Laser alignment of selenoformamide at 30 GW/cm²

Treat selenoformamide (SMILES NC=[Se]) as a rigid rotor with polarizabilities 11.77, 7.51 and 5.97 Å³ along its principal axes of inertia a, b and c (B3LYP/def2-SVPD), in a linearly polarized, nonresonant laser. With no angular momentum about the polarization, a state is a function of the polarization's direction n = (x, y, z) in that frame. In GHz, with L = −i n×∇ on the unit sphere, rounded rotational constants, a coupling of 0.3163 per Å³·GW/cm² and an isotropic shift dropped,

H = 59.4 L_x² + 4 L_y² + 3.74 L_z² − 55x² − 14.6y².

Ignoring nuclear spin, bound the ground level E, the distance δ to the lowest level that is odd under n → −n, and the alignment ⟨x²⟩. All claims are about this model, not about experiment.

Bounds, including derived ones, are rounded outwards (lower ones down, upper ones up). Percentages come from the printed numbers.

Write X = x², Y = y² and Z = z², so that X + Y + Z = 1. Since ‖(iL_x − w·yz)ψ‖² ≥ 0, L_x² ≥ w(Z − Y) − w²YZ for any real w, and cyclically for the other axes. The choices w = (−0.089, 2.92, −2.83) give

59.4 L_x² ≥ −5.2866(Z − Y) − 0.4705074YZ,
4 L_y² ≥ 11.68(X − Z) − 34.1056ZX,
3.74 L_z² ≥ −10.5842(Y − X) − 29.953286XY,

so H ≥ U ≈ −32.736X − 19.898Y − 16.967Z − 0.471YZ − 34.106ZX − 29.953XY. A quadratic on a triangle is lowest at a corner, or at a stationary point of an edge or of the inside. The corners give −32.736, −19.898 and −16.967, and the stationary points −35.200 at (0.731, 0, 0.269), −35.181 at (0.714, 0.286, 0) and −35.201 at (0.729, 0.034, 0.237). Hence E ≥ −35.21, where the potential alone gives −55.

The table shows what each square is worth, with the other w's optimized again. If the w's add to zero, U is the local energy of the exponential of a quadratic form, as in Barta's method. Slack is the distance to the best upper bound below, −32.580579337, relative to the zero-point energy 22.4.

choice | bound | slack
all three free | −35.21 | 12%
sum zero: (−0.089, 2.9, −2.811) | −35.21 | 12%
without 59.4 L_x² | −35.31 | 12%
without 4 L_y² | −40.33 | 35%
without 3.74 L_z² | −39.97 | 33%

Here the third free parameter gains almost nothing over Barta's form.

From above, |x|² has ⟨x²⟩ = 5/7 and energy 7.74·4/3 − 55·5/7 − 14.6/7, so E ≤ −31.05, too high by 6.8% of the zero-point energy. To converge, keep the spherical harmonics of one parity up to degree J (Ritz's upper bound), and among the rest replace the potential by −55. That lowers H and leaves only degree J + 2 coupled, while higher degrees lie above 3.74(J + 4)(J + 5) − 55.

J (even, odd) | E | odd level | δ | time
0, 1 | [−43, −23] | [−34.3, −28.1] | [−12, 15] | 8 ms
2, 3 | [−32.83, −32.02] | [−31.67, −31.55] | [0.35, 1.28] | 10 ms
4, 5 | [−32.5817, −32.5740] | [−31.64495, −31.64436] | [0.9290, 0.9374] | 10 ms
6, 7 | [−32.580582, −32.580558] | [−31.6448804, −31.6448792] | [0.935677, 0.935703] | 20 ms
8, 9 | [−32.580579368, −32.580579337] | [−31.644880241, −31.644880234] | [0.935699, 0.935700] | 20 ms

This passes the three squares at J = 2. Without the laser δ would be 7.74, so it is now 0.12 of that. E is concave in the coefficient 55 of −x², with slope −⟨x²⟩. It is at least −32.1688 at 54.4 and −32.994 at 55.6, and at most −32.5805 midway. So (−32.1688 + 32.5805)/0.6 ≤ ⟨x²⟩ ≤ (−32.5805 + 32.994)/0.6, and the a axis of selenoformamide has 0.6861 ≤ ⟨x²⟩ ≤ 0.6892. The last Ritz state has means (0.688, 0.158, 0.154) for (X, Y, Z), uncertified.

Gaps and ratios use the printed bounds unless stated. Intermediate decimals and uncertified values are each rounded from full precision.